Temple's inequality by Wick ordering in two dimensions

(a) A particle in two dimensions has H = −∇² + V with V = x²y²/4 + 2y⁴ − 2xy² + x² + 4y² (ħ²/2m = 1). E₀ is its lowest energy. Enclose E₀ from the mean and variance of H in a Gaussian.
(b) As in (a), with V = x²y²/4 + 2y⁴ − 2xy² + 4x² + 4y².

Bounds are rounded outwards (lower ones down, upper ones up), and energy variances are rounded up. Gaps and percentages come from the rounded numbers as printed.

(a) The ground state is unchanged by every reversal of coordinates that keeps V; let E₁ be the next such level. With V₀ = 25x²/36 + 4y²,
  V − V₀ = 2(y² − 3x/8 − 1/16)² + (1/4)(xy − y)² + (7/288)(x − 27/14)² − 11/112
V₀'s first such excited state is the one that grows as x times its Gaussian, at 5/6 + 2 + 5/3 = 9/2, so E₁ ≥ 9/2 − 11/112 > 22/5 = ρ. If E₁ ≥ ρ, then (H − E₀)(H − ρ) ≥ 0, so a state of mean energy η < ρ and variance σ² gives Temple's bounds η − σ²/(ρ − η) ≤ E₀ ≤ η.

If a Gaussian φ² gives x the variance α, the Wick powers :x²: = x² − α, :x³: = x³ − 3αx and :x⁴: = x⁴ − 6αx² + 3α² are orthogonal, with ⟨(:xⁿ:)²⟩ = n!αⁿ. Mixed powers are their products. In them, the constant term of Hφ/φ is η and the rest gives σ².

Take φ = e^(−x²/2 − 3y²/2), with variances (1/2, 1/6). Then
  Hφ/φ = x²y²/4 + 2y⁴ − 2xy² − 5y² + 4
    = (1/4):x²y²: + 2:y⁴: − 2:xy²: + (1/24):x²: − (23/8):y²: − (1/3):x: + 161/48
  σ² = (1/4)²(1/36) + 2²(1/54) + 2²(1/36) + (1/24)²(1/2) + (23/8)²(1/18) + (1/3)²(1/2) ≤ 0.703
with 65% of that from :y²:. So η = 161/48 and E₀ ≥ 161/48 − 0.703/(22/5 − 161/48) > 2.68.

Take φ = e^(−x²/2 − 5y²/4), with variances (1/2, 1/5). Then
  Hφ/φ = x²y²/4 + 2y⁴ − 2xy² − 9y²/4 + 7/2
    = (1/4):x²y²: + 2:y⁴: − 2:xy²: + (1/20):x²: + (11/40):y²: − (2/5):x: + 663/200
  σ² = (1/4)²(1/25) + 2²(24/625) + 2²(1/25) + (1/20)²(1/2) + (11/40)²(2/25) + (2/5)²(1/2) ≤ 0.404
with 40% of that from :xy²:. So η = 663/200 and E₀ ≥ 663/200 − 0.404/(22/5 − 663/200) > 2.94.

So 2.94 ≤ E₀ ≤ 3.32, a gap of 12% of the zero-point energy. Numerically (uncertified) E₀ ≈ 3.259. On the same scale the lower bounds 2.68 and 2.94 miss it by 18% and 9.8%, and the upper bounds 3.36 and 3.32 by 3.1% and 1.9%.

(b) With V₀ = 81x²/25 + 4y²,
  V − V₀ = 2(y² − x/2)² + x²y²/4 + 13x²/50
V₀'s first such excited state is the one that grows as x times its Gaussian, at 9/5 + 2 + 18/5 = 37/5, so E₁ ≥ 37/5 = ρ.

Take φ = e^(−x² − 3y²/2), with variances (1/4, 1/6). Then
  Hφ/φ = x²y²/4 + 2y⁴ − 2xy² − 5y² + 5
    = (1/4):x²y²: + 2:y⁴: − 2:xy²: + (1/24):x²: − (47/16):y²: − (1/3):x: + 139/32
  σ² = (1/4)²(1/144) + 2²(1/54) + 2²(1/72) + (1/24)²(1/8) + (47/16)²(1/18) + (1/3)²(1/4) ≤ 0.638
with 75% of that from :y²:. So η = 139/32 and E₀ ≥ 139/32 − 0.638/(37/5 − 139/32) > 4.134.

Take φ = e^(−x² − 5y²/4), with variances (1/4, 1/5). Then
  Hφ/φ = x²y²/4 + 2y⁴ − 2xy² − 9y²/4 + 9/2
    = (1/4):x²y²: + 2:y⁴: − 2:xy²: + (1/20):x²: + (17/80):y²: − (2/5):x: + 1721/400
  σ² = (1/4)²(1/100) + 2²(24/625) + 2²(1/50) + (1/20)²(1/8) + (17/80)²(2/25) + (2/5)²(1/4) ≤ 0.279
with 55% of that from :y⁴:. So η = 1721/400 and E₀ ≥ 1721/400 − 0.279/(37/5 − 1721/400) > 4.212.

So 4.212 ≤ E₀ ≤ 4.303, a gap of 2.1% of the zero-point energy. Numerically (uncertified) E₀ ≈ 4.2815. On the same scale the lower bounds 4.134 and 4.212 miss it by 3.4% and 1.6%, and the upper bounds 4.344 and 4.303 by 1.5% and 0.50%.